Ground-state phase diagram of the hard-core lattice gas on the rectangular lattice

The infinite rectangular lattice consists of the integer points (x, y), with metric R² = x² + 2y². Each site has an occupation n = 0 or 1, and H = Σ V nᵢnⱼ − Σ μ nᵢ, counting each pair once, with couplings labelled by symmetry class. No two particles may form a pair of class 1, 2 or 3.

class | R² | example | pairs per site
1 | 1 | (0,0) to (1,0) | 1
2 | 2 | (0,0) to (0,1) | 1
3 | 3 | (0,0) to (1,1) | 2
5 | 6 | (0,0) to (2,1) | 2
6 | 8 | (0,0) to (0,2) | 1

Bound the ground-state energy per site, E₀, for all real V₅, V₆ and μ.

With spatial averages θ = ⟨n⟩ and P = ⟨nᵢnⱼ⟩, the energy per site is E = −μθ + 2V₅P₅ + V₆P₆. An inequality that holds in every state of a small cluster can be averaged over all the cluster's symmetry images. That makes it a linear constraint on these moments in any configuration, periodic or not. Below, a, b, c, … are the values on a cluster's sites, in order, and brackets give the classes of their pairs.

On the pair a (0,0), b (0,2) [in class 6], L₁ = ⟨b(1−a)⟩ = θ − P₆ ≥ 0.
On the triangle a (0,0), b (2,1), c (0,2) [ab, bc in class 5; ac in 6], the integer N = a−b+c has ⟨N⟩ = θ and ⟨N²⟩ = 3θ − 4P₅ + 2P₆, so N(N−1) ≥ 0 gives L₂ = θ − 2P₅ + P₆ ≥ 0.
On the rectangle a (0,0), b (1,0), c (0,1), d (1,1) [all pairs excluded], only one particle fits, so L₃ = 1 − 4θ ≥ 0.
On a (0,−1), b (0,0), c (2,0), d (0,1) [ab, bd excluded; bc in a further class 4, with R² = 4; ac, cd in 5; ad in 6], N = a+b−c+d has ⟨N⟩ = 2θ and ⟨N²⟩ = 4θ − 4P₅ + 2P₆ − 2P₄, so N(N−1) ≥ 0 gives θ − 2P₅ + P₆ − P₄ ≥ 0. On a (0,−1), b (−1,0), c (0,0), d (1,0), e (0,1) [ab, ac, ad, bc, be, cd, ce, de excluded; bd in 4; ae in 6], N = a+b+c+d+e has ⟨N⟩ = 5θ and ⟨N²⟩ = 5θ + 2P₆ + 2P₄, so (N−1)(N−2) ≥ 0 gives 1 − 5θ + P₆ + P₄ ≥ 0. Adding these two cancels P₄ and leaves L₄ = 1 − 4θ − 2P₅ + 2P₆ ≥ 0.

These, with the obvious P₅ ≥ 0 and P₆ ≥ 0, enclose a polytope with 5 vertices. As E is linear, its least value at a vertex bounds E₀ from below.

vertex | k with Lₖ = 0 | θ | P₅ | P₆ | E
I | 1, 2 | 0 | 0 | 0 | 0
II | 1, 2, 3, 4 | 1/4 | 1/4 | 1/4 | (2V₅ + V₆ − μ)/4
III | 1, 3 | 1/4 | 0 | 1/4 | (V₆ − μ)/4
IV | 3, 4 | 1/4 | 0 | 0 | −μ/4
V | 2, 4 | 1/5 | 1/10 | 0 | (V₅ − μ)/5

Periodic structures realize these:
I: the empty lattice.
II: particles only where x + 2y ≡ 0 mod 4 (4-site cell).
III: particles only at (0,0), with periods (2,0), (0,2) (4-site cell).
IV: particles only where 2x + y ≡ 0 mod 4 (4-site cell).
V: particles only where 2x − y ≡ 0 mod 5 (5-site cell).

As all 5 are realized, the bound is always exact. A realized vertex is a ground state wherever no adjacent vertex (in brackets) is lower:
I: 2V₅ + V₆ ≥ μ (II), V₆ ≥ μ (III), μ ≤ 0 (IV), V₅ ≥ μ (V).
II: μ ≥ 2V₅ + V₆ (I), V₅ ≤ 0 (III), 2V₅ + V₆ ≤ 0 (IV), μ ≥ 6V₅ + 5V₆ (V).
III: μ ≥ V₆ (I), V₅ ≥ 0 (II), V₆ ≤ 0 (IV).
IV: μ ≥ 0 (I), 2V₅ + V₆ ≥ 0 (II), V₆ ≥ 0 (III), 4V₅ + μ ≥ 0 (V).
V: μ ≥ V₅ (I), 6V₅ + 5V₆ ≥ μ (II), 4V₅ + μ ≤ 0 (IV).

The last table starts from the box in which each moment has its own range, and admits the Lₖ by cluster size. It counts the region's vertices and those that a structure realizes. The searches whose results were kept took 0.1 s, with candidate clusters and inequalities already listed.

inequalities | vertices | realized | relative volume
none | 8 | 1 | 274
up to 2 sites | 6 | 1 | 137
up to 3 sites | 5 | 1 | 68.6
up to 4 sites | 5 | 4 | 1.07
up to 5 sites | 5 | 5 | 1.00